³⁷Ar in the d5/2–s1/2–d3/2 shell model with pairing and quadrupole forces, spin 5/2

³⁷Ar is modelled as ten protons and eleven neutrons outside an inert ¹⁶O core, in the finite basis of the orbits 0d5/2, 1s1/2 and 0d3/2 at ε = 0, 0.9 and 5.1 MeV. They interact only through isovector pairing of time-reversed states, with G = 0.5 MeV (so that a J = 0 pair in one orbit gains (j + ½)G), and the force −0.2 MeV·(r₁r₂/b²)² P₂(cos θ₁₂) between distinct nucleons, for oscillator orbitals of length b. Bound E, the lowest of the 32 levels with spin I = 5/2.

After allowing for any numerical error, bounds are rounded outwards (lower ones down, upper ones up). Gaps come from the printed numbers, and each set of other percentages is rounded to sum to 100%, counting any unlisted rest.

Diagonal elements of the interaction V, in MeV:
d5/2–d5/2, J = 0…5: −2.06, −0.37, −0.06, 0.23, 0.28, −0.20
d5/2–s1/2, J = 2, 3: 0.08, −0.40 (T = 0) and −0.08, 0.40 (T = 1)
d5/2–d3/2, J = 1…4: −0.43, 0.15, 0.22, −0.20 (T = 0) and −0.35, −0.04, 0.40, −0.08 (T = 1)
s1/2–s1/2, J = 0, 1: −0.50, 0
s1/2–d3/2, J = 1, 2: −0.40, −0.08 (T = 0) and 0.40, 0.08 (T = 1)
d3/2–d3/2, J = 0…3: −1.49, −0.10, 0.29, −0.10
Between J = 0 pairs in d5/2, s1/2, d3/2, V ≈ [−2.06, −1.56, −1.40; −1.56, −0.50, −1.27; −1.40, −1.27, −1.49].

Average over all determinants of protons (d5/2)⁶ (s1/2)² (d3/2)², neutrons (d5/2)⁶ (s1/2)² (d3/2)³. Pair counts times means of the unrounded V, isospin 0 then 1, are 21·(−0.080) + 45·0.012 for d5/2–d5/2, 12·(−0.200) + 36·0.200 for d5/2–s1/2, 15·(−0.035) + 45·0.035 for d5/2–d3/2, 3·0 + 3·(−0.500) for s1/2–s1/2, 5·(−0.200) + 15·0.200 for s1/2–d3/2 and 3.75·(−0.098) + 6.25·(−0.003) for d3/2–d3/2. With Σε = 29.1, this centroid, taken without regard to spin, is 33.92.

H is the sum over 210 pairs of V + (ε₁ + ε₂)/20, whose lowest eigenvalues, with their (J, T), are at least −4.107 (0, 1), −1.159 (1, 0), −0.863 (3, 0) and −0.782 (2, 1). So E ≥ 210·(−4.107) ≥ −862.47. By Sasaki's bound one pair state holds at most (21 − 1)/2 = 10 pairs, so filling the multiplets gives E ≥ 30·(−4.107) + 30·(−1.159) + 70·(−0.863) + 80·(−0.782) ≥ −280.95.

Minimizing ⟨H⟩ over two-body density matrices that obey necessary conditions gives a lower bound. Coupled to good angular momentum, the matrix has 63 entries, with ⟨I²⟩ = 35/4 (which fixes the spin only on average) and ⟨T²⟩ ≥ 3/4. D, Q and G require ⟨O†O⟩ ≥ 0 for O = aa, a†a† and a†a, and T1 and T2 require ⟨O†O + OO†⟩ ≥ 0 for a†a†a† and a†a†a, in blocks labelled by the rank and isospin of O. Where a row's optimum clearly violates a block not yet imposed, one is named.
conditions | blocks, largest size | E ≥ | gap | violated eigenvalue | time
D | 10, 5 | −512.82 | 12812% | G(1, 0): −34 | 20 ms
DQ | 20, 5 | 30.82 | 80% | G(1, 0): −0.044 | 40 ms
DG | 22, 8 | 28.20 | 142% | Q(1, 0): −0.14 | 50 ms
DQG | 32, 8 | 31.28 | 70% | T2(3/2, 1/2): −0.14 | 70 ms
+T1 | 45, 22 | 31.31 | 69% | T2(3/2, 1/2): −0.13 | 0.2 s
+T2 | 60, 66 | 31.97 | 53% | – | 1 s
From above, diagonalization (79 states, 80 ms) gives 34.25. So 31.97 ≤ E ≤ 34.25 MeV, with the lower bound from the +T2 row, whose own certificate isn't printed. Gaps to that upper bound are shares of 4.27 MeV, the depth of V's lowest eigenvalue.

In the trial state, the DQG certificate's squares make up its gap of 2.97 MeV (Q 85%, G 15%). Of its 12 G blocks, these matter most. Listed, from unrounded values, are the lowest eigenvalue at the DQ optimum, the MeV lost if the block is dropped, its squares' value in the trial state, and the main transitions in its leading square.
block | eigenvalue | loss | value | transitions
(1, 0) | −0.04 | 0.073 | 0.20 | 63% d3/2→d5/2, 21% s1/2→s1/2, 11% d5/2→d5/2
(2, 0) | −0.02 | 0.022 | 0.25 | 73% d3/2→s1/2, 12% d3/2→d5/2, 6% s1/2→d3/2

The orbits' occupations (uncertified), and the number of pairs in the fullest J = 0 isotriplet:
optimum | d5/2 | s1/2 | d3/2 | pairs
DQ | 11.84 | 3.82 | 5.33 | 3.34
DQG | 11.84 | 3.90 | 5.27 | 3.18
+T1 | 11.81 | 3.86 | 5.33 | 3.21
+T2 | 11.79 | 3.89 | 5.32 | 3.08
diagonalization | 11.98 | 3.99 | 5.03 | 2.99

With ⟨H⟩ ≤ 34.25 added, the last rung proves that the lowest state has, on average, 10.95 to 12.00 nucleons in d5/2, 3.02 to 4.00 in s1/2 and 4.99 to 6.45 in d3/2.